Charge transfer with three strictly correlated electrons on 8 sites of a triangular lattice

A finite lattice model has three electrons, at most one per site. Along two unit vectors at 60°, the sites are A (1,0), B (1,1), C (0,2), D (1,2), E (4,0), F (3,1), G (4,1), H (3,2):

  A     E
   B   F G
  C D   H

The Coulomb pair energy 60/r is rounded to w = 60, 35, 30, 23, 20, 17, 17 at squared distances r² = 1, 3, 4, 7, 9, 12, 13. For 0 ≤ x ≤ 0.7 the mean occupations are ρ = A 0.3, B 0.4, C 0.3, D 0.3, E 0.6, F 0.7 − x, G x, H 0.4. A plan is a mixture of configurations (lists of occupied sites) with these means, and V(x) is the least mean repulsion of any plan.

The pair energies are
   B  C  D  E  F  G  H
A 60 35 30 20 23 17 17
B    60 60 23 30 20 23
C       60 17 23 17 20
D          23 35 23 30
E             60 60 35
F                60 60
G                   60

Lower bounds. For a potential u on the sites, let c be the least of repulsion minus summed u over the 56 configurations. Averaging over a plan gives V(x) ≥ c + Σ u_i ρ_i(x), a line of slope u_G − u_F. Each u below is optimal at the stated x, and a configuration that attains c is in brackets.
1. At x = 0, u = (0, 13, 3, 10, 19, 51, 19, 22) has c = 81 − 54 = 27 (ACF) and Σuρ = 65 − 32x, so V ≥ 92 − 32x.
2. At x = 0.7, u = (0, 28, 19, 20, 25, 31, 47, 25) has c = 69 − 66 = 3 (ACG) and Σuρ = 69.6 + 16x, so V ≥ 72.6 + 16x.
3. Lines 1 and 2 cross at x ≈ 0.40, where u = (0, 28, 19, 20, 25, 31, 25, 3) has c = 69 − 44 = 25 (ACG) and Σuρ = 60.8 − 6x, so V ≥ 85.8 − 6x.
4. Lines 1 and 3 cross at x ≈ 0.24, where u = (0, 28, 19, 26, 19, 37, 19, 9) has c = 81 − 56 = 25 (ACF) and Σuρ = 65.6 − 18x, so V ≥ 90.6 − 18x.

Upper bounds. At both ends, and wherever the highest line changes, a plan attains it:
x = 0: 0.3 ADF + 0.3 BEH + 0.3 CEF + 0.1 BFH costs 0.3·88 + 0.3·81 + 0.3·100 + 0.1·113 = 92.
Lines 1 and 4, x = 1.4/14 = 0.1: 0.4 BEH + 0.3 ADF + 0.2 CEF + 0.1 CFG costs 0.4·81 + 0.3·88 + 0.2·100 + 0.1·100 = 88.8.
Lines 4 and 3, x = 4.8/12 = 0.4: 0.4 BEH + 0.3 ADG + 0.2 CEF + 0.1 CFG costs 0.4·81 + 0.3·70 + 0.2·100 + 0.1·100 = 83.4.
Lines 3 and 2, x = 13.2/22 = 0.6: 0.3 ADG + 0.2 BEG + 0.2 BEH + 0.2 CEH + 0.1 CFG costs 0.3·70 + 0.2·103 + 0.2·81 + 0.2·72 + 0.1·100 = 82.2.
x = 0.7: 0.3 ADG + 0.3 BEG + 0.3 CEH + 0.1 BGH costs 0.3·70 + 0.3·103 + 0.3·72 + 0.1·103 = 83.8.
Mixing neighbouring plans attains it in between, so V is exact throughout. Its greatest sag below its end-to-end chord is 3.91, and relative to that the largest gap was 110% with 2 lines and 50% with 3.

At a kink two potentials are optimal, so their difference stops a combination of counts n from fluctuating:
x | slope | in every optimal plan
0.1 | −32 → −18 | 16n(CD) + 15n(B) − 13n(H) − 14n(F) = 2, and also n(BF) = 1
0.4 | −18 → −6 | 2n(EG) + n(ABC) = 3
0.6 | −6 → 16 | n(GH) = 1
For any bias b between −6 and 16, V(x) − bx is least at x = 0.6.